Certifying the spin gap of an eight-site piece of the triangular lattice in the attractive Hubbard model

The sites, with one orbital each, lie on a triangular grid:

   1
 2   3   4
       5   6   7
             8

The 11 nearest-neighbour bonds are 1–2–…–8, 1–3, 3–5, 4–6 and 6–8. The Hamiltonian is H = −t Σ hᵢⱼ + U Σ nᵢ↑nᵢ↓, where hᵢⱼ = Σσ (c†ᵢσ cⱼσ + h.c.) hops along a bond. Here t = 1 and U = −4, so energies are in units of t.

For four electrons in this finite lattice model, E(S) is the lowest energy with total spin S. Which spin lies lowest, and by how much?

Bounds are rounded outwards (lower ones down, upper ones up, after a tiny safety margin that can shift even round values). Gaps and percentages come from the rounded numbers.

The one-electron levels are −3, −2, −1, 1 (four times) and 2, so four free electrons close a shell below a gap of 1.000. Site by site, the frontier orbitals are (0.41, 0.41, 0.41, 0, 0, −0.41, −0.41, −0.41) at −2 and (0.41, 0.41, 0, −0.41, −0.41, 0, 0.41, 0.41) at −1. Lieb's theorem for attraction gives a singlet ground state, but not the size of the gap.

S | multiplets | free electrons | E(S) ≤ (numerical eigenvector)
0 | 336 | −10.00 | −13.315
1 | 378 | −9.00 | −11.067
2 | 70 | −5.00 | −4.999

The trial states suggest Δ = E(1) − E(0) ≈ 2.248, but a positive lower bound on Δ needs a lower bound on E(1) above −13.315. We minimize ⟨H⟩ over moments for which ⟨A†B⟩ is a positive semidefinite matrix, and verify the dual solution in interval arithmetic. The sector enters as ⟨A†Z⟩ = 0 for Z = Σnᵢ − 4 and the total Sᶻ − S and S⁺, which annihilate a multiplet's top state. Operators that lead to an impossible sector are set to annihilate the state. Moments are averaged over the 16 permutations of the sites that preserve H. Rung 0 draws A and B from 1, cᵢσ, nᵢ, nᵢ↑nᵢ↓, cᵢ↑cᵢ↓ and the spins Sᵢ, and each later rung adds a family, all together with adjoints, spin-rotated images and i ↔ j.

rung | added | moments | seconds | E(0) ≥ | E(1) ≥ | Δ ≥ | Δ ≤
0 | – | 58 and 101 | 0.1 | −18.001 | −13.001 | 0.314 | 6.934
1 | nᵢ↓cᵢ↑ on the 8 sites | 78 and 141 | 0.1 | −13.717 | −11.605 | 1.710 | 2.650
2 | c†ⱼ↓cᵢ↑cᵢ↓ on the 11 bonds | 157 and 296 | 0.2 | −13.624 | −11.279 | 2.036 | 2.557
3 | nᵢcⱼ↑ on the 11 bonds | 260 and 499 | 0.3 | −13.396 | −11.103 | 2.212 | 2.329
4 | c†ᵢσ cⱼσ′ and cᵢσ cⱼσ′ on the 11 bonds | 333 and 681 | 0.6 | −13.388 | −11.093 | 2.222 | 2.321
5 | c†ₖ↓cᵢ↑cᵢ↓ on the 9 pairs i, k two bonds apart | 413 and 838 | 0.9 | −13.371 | −11.087 | 2.228 | 2.304
6 | nᵢcₖ↑ on the 9 pairs i, k two bonds apart | 482 and 971 | 1.3 | −13.357 | −11.080 | 2.235 | 2.290
7 | Sᶻᵢcⱼ↑ + S⁻ᵢcⱼ↓ on the 11 bonds | 651 and 1333 | 2.7 | −13.334 | −11.072 | 2.243 | 2.267

Rung 0 is the first to prove Δ > 0, and the last bracket is 1.1% as wide as the expected gap. For the other spins, a certified diagonalization gives E(2) ≥ −5.001. So the ground state is a singlet, and these bounds put every other spin at least 2.243 higher. Here the sectors are small enough for verified Cholesky factorizations of H − E. With the numerical eigenvectors they give −13.3158 ≤ E(0) ≤ −13.3157 and −11.0671 ≤ E(1) ≤ −11.0670, so 2.2486 ≤ Δ ≤ 2.2488. The differences of each rung's two lower bounds, 2.112, 2.345, 2.293, 2.295, 2.284, 2.277 and 2.262 from rung 1 on, are only estimates. At rung 7, a rotation-invariant mixture with only ⟨S²⟩ ≥ 2 has 651 moments and gives E(1) ≥ −12.089, a loss of 1.017. Keeping Sᶻ = 1 but dropping the condition on S⁺ gives −11.072, with no loss at these digits.

Some uncertified moments at rung 7, beside the symmetry-averaged trial states', are:

moment | S = 0, optimum | S = 0, trial | S = 1, optimum | S = 1, trial
⟨Sᶻ₁⟩ | 0.000 | 0.000 | 0.147 | 0.147
⟨Sᶻ₃⟩ | 0.000 | 0.000 | 0.117 | 0.116
⟨Sᶻ₄⟩ | 0.000 | 0.000 | 0.090 | 0.090
⟨h₁₂⟩ | 0.659 | 0.662 | 0.766 | 0.767
⟨h₁₃⟩ | 0.947 | 0.960 | 0.744 | 0.745
⟨h₃₄⟩ | 0.730 | 0.724 | 0.716 | 0.716
⟨h₄₅⟩ | 0.644 | 0.630 | 1.038 | 1.040
electrons per orbital at −3.000 | 1.844 | 1.843 | 1.894 | 1.895
electrons per orbital at −2.000 | 1.675 | 1.691 | 0.981 | 0.980
electrons per orbital at −1.000 | 0.169 | 0.157 | 0.963 | 0.965
electrons per orbital at 1.000 | 0.061 | 0.060 | 0.032 | 0.031

For other values of U the first rungs give these lower bounds on Δ.

U | E(0) ≤ | E(1) ≤ | difference | rung 1 | rung 2 | rung 3 | rung 4 | rung 5 | rung 6 | rung 7
−8 | −19.029 | −14.134 | 4.895 | 3.764 | 4.372 | 4.769 | 4.797 | 4.809 | 4.829 | 4.867
−2 | −11.340 | −9.884 | 1.456 | 1.279 | 1.398 | 1.448 | 1.450 | 1.452 | 1.453 | 1.455
1 | −9.518 | −8.662 | 0.856 | 0.827 | 0.845 | 0.854 | 0.854 | 0.855 | 0.855 | 0.855
2 | −9.130 | −8.383 | 0.747 | 0.654 | 0.710 | 0.740 | 0.742 | 0.744 | 0.745 | 0.746
4 | −8.563 | −7.963 | 0.600 | 0.358 | 0.486 | 0.580 | 0.584 | 0.589 | 0.594 | 0.598
8 | −7.908 | −7.463 | 0.445 | −0.042 | 0.142 | 0.391 | 0.403 | 0.412 | 0.425 | 0.439
16 | −7.346 | −7.025 | 0.321 | −0.415 | −0.274 | 0.217 | 0.241 | 0.256 | 0.280 | 0.309